Ising model on the stuffed honeycomb lattice, with J₁, J₁′, J₂ and h

The infinite stuffed honeycomb lattice consists of the integer points (x, y), of type A where x − y is divisible by 3 and B elsewhere, with metric R² = x² + xy + y². Each site has a spin σ = ±1, and H = Σ J σᵢσⱼ − Σ h σᵢ, counting each pair once, with couplings labelled by symmetry class.

class | R² | example | pairs per site
1 | 1 | (0,0) to (1,0), A–B | 2
1′ | 1 | (1,0) to (0,1), B–B | 1
2 | 3 | (2,0) to (0,1), B–B | 2

Bound the ground-state energy per site, E₀, for (J₁, J₁′, J₂, h) = (3, −1, 1, 1), (3, 2, 1, 13), (−10, 11, 1, 4), (6, −3, 4, 1), (5, 4, 4, 25) and (4, 3, 2, 10).

With spatial averages M = ⟨σ⟩ and C = ⟨σᵢσⱼ⟩, the energy per site is E = 2J₁C₁ + J₁′C₁′ + 2J₂C₂ − (1/3)hM_A − (2/3)hM_B. An inequality that holds in every state of a small cluster can be averaged over all the cluster's symmetry images. That makes it a linear constraint on these moments in any configuration, periodic or not. Below, a, b, c, … are the values on a cluster's sites, in order, and brackets give the classes of their pairs. Each step adds a constraint that the last optimum violates, and minimizes E again. The steps were picked from a wider search, with the final certificate known.

For (3, −1, 1, 1), E = −(1/3)M_A − (2/3)M_B + 6C₁ − C₁′ + 2C₂. Term by term, E ≥ −10 at the moments (M_A, M_B, C₁, C₁′, C₂) = (1, 1, −1, 1, −1).
On the pair a (0,0), b (1,0) [types AB; in class 1], L₁ = ⟨(1−a)(1−b)⟩ = 1 − M_A − M_B + C₁ ≥ 0. It was −2 at the last optimum; now linear programming gives E ≥ −28/3 at (−1, 1, −1, 1, −1).
On (2,0), (0,1) [types BB; in class 2], L₂ = ⟨(1−a)(1−b)⟩ = 1 − 2M_B + C₂ ≥ 0. It was −2; now E ≥ −9 at (0, 0, −1, 1, −1).
On the triangle a (1,0), b (2,0), c (0,1) [types BBB; ab, ac in class 1′; bc in 2], ⟨(b+c−a)²⟩ = 3 − 4C₁′ + 2C₂ ≥ 1, as the sum is odd, so L₃ = 1 − 2C₁′ + C₂ ≥ 0. It was −2; now E ≥ −8 at (0, 0, −1, 0, −1).
On (0,0), (1,0), (0,1) [types ABB; ab, ac in 1; bc in 1′], (a+b+c)² ≥ 1 gives L₄ = 1 + 2C₁ + C₁′ ≥ 0. It was −1; now E ≥ −16/3 at (−1, 1, −1, 1, 1).
The certificate is E + 16/3 = (1/3)L₁ + (1/6)L₂ + (11/6)L₃ + (8/3)L₄ + (1/3)(1 + C₁), in which no term is negative. From above, a search of periodic cells suggests σ = −1 on type A and σ = +1 on type B. Per cell 6 of 6, 0 of 3 and 0 of 6 pairs are antiparallel, which matches the optimum, so E₀ = −16/3.
Relative to the ordering energy (a uniformly random configuration’s energy minus this one’s), 16/3, the gap went 88%, 75%, 69%, 50%, 0, and dropping one constraint reopens it to 13% (L₁), 3.1% (L₂), 69% (L₃) or 50% (L₄). For general couplings the multipliers are h/3 on L₁, h/6 on L₂, (12J₂ − h)/6 on L₃, (3J₁′ + 12J₂ − h)/3 on L₄ and (6J₁ − 6J₁′ − 24J₂ + h)/3 on (1 + C₁). Varying J₁′ alone, the proof holds for −11/3 ≤ J₁′ ≤ −5/6.

For (3, 2, 1, 13), E = −(13/3)M_A − (26/3)M_B + 6C₁ + 2C₁′ + 2C₂. With L₁ to L₄, E ≥ −26/3 at (0, 1, 0, −1, 1).
On (1,0), (0,1) [types BB; in class 1′], L₅ = ⟨(1−a)(1−b)⟩ = 1 − 2M_B + C₁′ ≥ 0. It was −2; now E ≥ −25/3 at (1, 0, 0, −1, −1).
On the sites of L₃, (a+b+c)² ≥ 1 gives L₆ = 1 + 2C₁′ + C₂ ≥ 0. It was −2; now E ≥ −23/3 at (1/3, 1/3, −1/3, −1/3, −1/3).
On the rhombus a (0,0), b (1,0), c (−1,1), d (0,1) [types ABBB; ab, ac, ad in 1; bd, cd in 1′; bc in 2], ⟨(a+b+c+d−1)²⟩ = 5 − 2M_A − 6M_B + 6C₁ + 4C₁′ + 2C₂ ≥ 1, so L₇ = 2 − M_A − 3M_B + 3C₁ + 2C₁′ + C₂ ≥ 0. It was −4/3; now E ≥ −59/9 at (1, 1/3, 1/3, −1/3, −1/3).
On the centred triangle a (1,−1), b (1,0), c (2,0), d (0,1) [types BBBB; ab, bc, bd in 1′; ac, ad, cd in 2], ⟨(a+b+c+d−1)²⟩ = 5 − 8M_B + 6C₁′ + 6C₂ ≥ 1, so L₈ = 2 − 4M_B + 3C₁′ + 3C₂ ≥ 0. It was −4/3; now E ≥ −13/2 at (1/2, 1/2, 0, 0, 0).
The certificate is E + 13/2 = (7/2)L₁ + (25/24)L₂ + (5/24)L₅ + (5/6)L₇ + (1/24)L₈. Take σ = −1 only at (0,0), (2,0), (0,2), with periods (2,2), (−2,4) (12-site 2×2 cell). Per cell 12 of 24, 6 of 12 and 12 of 24 pairs are antiparallel, which matches the optimum, so E₀ = −13/2.
Relative to the ordering energy, 13/2, the gap went 33%, 28%, 18%, 0.85%, 0, and dropping one constraint reopens it to 69% (L₁), 9.2% (L₂), 4.3% (L₅), 13% (L₇) or 0.85% (L₈). As M_A = 1/2 − (3/2)L₁ + (5/8)L₂ + (1/8)L₅ + (1/2)L₇ − (3/8)L₈, any configuration within ε of E₀ has 1/2 − 9ε ≤ M_A ≤ 1/2 + (3/5)ε.

For (−10, 11, 1, 4), E = −(4/3)M_A − (8/3)M_B − 20C₁ + 11C₁′ + 2C₂. With L₁ to L₈, E ≥ −91/3 at (1, 0, 1, −1, 1).
On the sites of L₁, L₉ = ⟨(1−a)(1+b)⟩ = 1 − M_A + M_B − C₁ ≥ 0. It was −1; now E ≥ −29 at (0, 0, 1, −1, 1).
On the sites of L₄, (b+c−a)² ≥ 1 gives L₁₀ = 1 − 2C₁ + C₁′ ≥ 0. It was −2; now E ≥ −38/3 at (1, 1/2, 1/2, 0, 0).
The certificate is E + 38/3 = (3/4)L₂ + (5/12)L₈ + (1/2)L₉ + (39/4)L₁₀ + (5/6)(1 − M_A). Take σ = −1 only at (0,1), (2,1), with periods (2,2), (−2,4) (12-site 2×2 cell). Per cell 6 of 24, 6 of 12 and 12 of 24 pairs are antiparallel, which matches the optimum, so E₀ = −38/3.
Relative to the ordering energy, 38/3, the gap went 139%, 129%, 0, and dropping one constraint reopens it to 3.4% (L₂), 4.4% (L₈), 1.6% (L₉) or 129% (L₁₀). The simpler choice of σ = −1 only where x − y ≡ 0, 1, 5 mod 6 (6-site cell) has moments (0, 0, 1/3, −1/3, −1/3), so the certificate's nonzero terms are L₂ = 2/3, L₉ = 2/3 and 1 − M_A = 1, and it lies (3/4)·(2/3) + (1/2)·(2/3) + (5/6)·1 = 5/3 above the lower bound.

For (6, −3, 4, 1), E = −(1/3)M_A − (2/3)M_B + 12C₁ − 3C₁′ + 8C₂. With L₁ to L₁₀, E ≥ −14 at (1, −1/2, −1/2, 0, −1).
On (−1,0), (0,0), (0,1) [types BAB; ab, bc in 1; ac in 2], (a+b+c)² ≥ 1 gives L₁₁ = 1 + 2C₁ + C₂ ≥ 0. It was −1; now E ≥ −320/39 at (1, −1/13, −1/13, 1/13, −11/13).
On (2,0), (0,1), (1,2) [types BBB; all pairs in class 2], (a+b+c)² ≥ 1 gives L₁₂ = 1 + 3C₂ ≥ 0. It was −20/13; now E ≥ −8 at (1/3, 1/3, −1/3, 1/3, −1/3).
On the centred triangle a (1,−1), b (−1,0), c (0,0), d (0,1) [types BBAB; ac, bc, cd in 1; ab, ad, bd in 2], ⟨(a+b+c+d−1)²⟩ = 5 − 2M_A − 6M_B + 6C₁ + 6C₂ ≥ 1, so L₁₃ = 2 − M_A − 3M_B + 3C₁ + 3C₂ ≥ 0. It was −4/3; now E ≥ −70/9 at (1, −1/3, −1/3, 1/3, −1/3).
On the sites of L₈, ⟨(a−b+c+d+1)²⟩ = 5 + 4M_B − 6C₁′ + 6C₂ ≥ 1, so L₁₄ = 2 + 2M_B − 3C₁′ + 3C₂ ≥ 0. It was −2/3; now E ≥ −54/7 at (5/7, −1/7, −3/7, 3/7, −1/7).
The certificate is E + 54/7 = (1/14)L₁ + (19/14)L₃ + (39/7)L₁₁ + (11/42)L₁₃ + (2/21)L₁₄. Take σ = −1 only where 4x − y ≡ 0, 2, 7, 8, 10, 11, 13, 14, 19 mod 21 (21-site √7×√7 cell). Per cell 30 of 42, 6 of 21 and 24 of 42 pairs are antiparallel, which matches the optimum, so E₀ = −54/7.
Relative to the ordering energy, 54/7, the gap went 81%, 6.4%, 3.7%, 0.82%, 0, and dropping one constraint reopens it to 0.25% (L₁), 17% (L₃), 47% (L₁₁), 3.7% (L₁₃) or 0.82% (L₁₄). For general couplings the multipliers are (4J₁ − 2J₁′ − 8J₂ + 3h)/14 on L₁, (6J₁ − 10J₁′ − 12J₂ + h)/14 on L₃, (9J₁ − J₁′ − 4J₂ − 2h)/7 on L₁₁, (6J₁′ + 24J₂ + 5h − 12J₁)/42 on L₁₃ and (3J₁′ + 12J₂ − 6J₁ − h)/21 on L₁₄. Varying J₁′ alone, the proof holds for −11/3 ≤ J₁′ ≤ −5/2. Below −11/3 the structure is beaten by σ = −1 on type A and σ = +1 on type B, with moments (−1, 1, −1, 1, 1). Above −5/2 it is beaten by σ = −1 only where 4x − y ≡ 0, 1, 2, 3, 5, 10 mod 12 (12-site cell), with moments (0, 0, −1/3, 1/3, −1/3).

For (5, 4, 4, 25), E = −(25/3)M_A − (50/3)M_B + 10C₁ + 4C₁′ + 8C₂. With L₁ to L₁₄, E ≥ −115/9 at (1, 1/3, 1/3, 1/9, −1/3).
The certificate is E + 115/9 = (15/2)L₁ + (2/3)L₂ + (4/3)L₈ + (5/18)L₁₂ + (5/6)L₁₃. Take σ = −1 only at (0,1), (0,2), with periods (3,0), (0,3) (9-site √3×√3 cell). Per cell 6 of 18, 4 of 9 and 12 of 18 pairs are antiparallel, which matches the optimum, so E₀ = −115/9.
Relative to the ordering energy, 115/9, dropping one constraint reopens the gap to 28% (L₁), 1.7% (L₂), 14% (L₈) or 5.8% (L₁₃). Dropping just L₁₂ costs nothing. As M_A = 1 − (3/2)L₁ − (1/2)L₁₂ + (1/2)L₁₃, and M_A ≤ 1 always, any configuration within ε of E₀ has 1 − (9/5)ε ≤ M_A ≤ 1.

For (4, 3, 2, 10), E = −(10/3)M_A − (20/3)M_B + 8C₁ + 3C₁′ + 4C₂. With L₁ to L₁₄, E ≥ −55/9 at (1, −1/3, −1/3, −1/3, −1/3).
On a (1,−1), b (0,0), c (1,0), d (2,0), e (0,1), f (1,1) [types BABBBA], add these lines, whose means follow the arrows:
  −(b + f) → −2M_A
  −(c + e) → −2M_B
  ab + bc + be + cf + df + ef → 6C₁
  ac + cd + ce → 3C₁′
  ad + ae + de → 3C₂
Over 2⁶ states the least sum is −4, so L₁₅ = 4 − 2M_A − 2M_B + 6C₁ + 3C₁′ + 3C₂ ≥ 0. It was −4/3; now E ≥ −17/3 at (1, 0, 0, −1/3, −1/3).
The certificate is E + 17/3 = L₁ + L₇ + (2/3)L₁₃ + (1/3)L₁₅. Take σ = −1 only where x − y ≡ 1, 5 mod 6 (6-site cell). Per cell 6 of 12, 4 of 6 and 8 of 12 pairs are antiparallel, which matches the optimum, so E₀ = −17/3.
Relative to the ordering energy, 17/3, the gap went 7.8%, 0, and dropping one constraint reopens it to 16% (L₁), 16% (L₇), 12% (L₁₃) or 7.8% (L₁₅). For general couplings the multipliers are (h − 2J₁)/2 on L₁, (2J₁′ + h − 3J₁)/4 on L₇, (2J₁′ + 4J₂ + h − 6J₁)/6 on L₁₂, (9J₁ − 6J₁′ − h)/12 on L₁₃ and (3J₁ − h)/6 on L₁₅. Varying h alone, the proof holds for 10 ≤ h ≤ 12.

The searches whose results were kept took 0.5 s.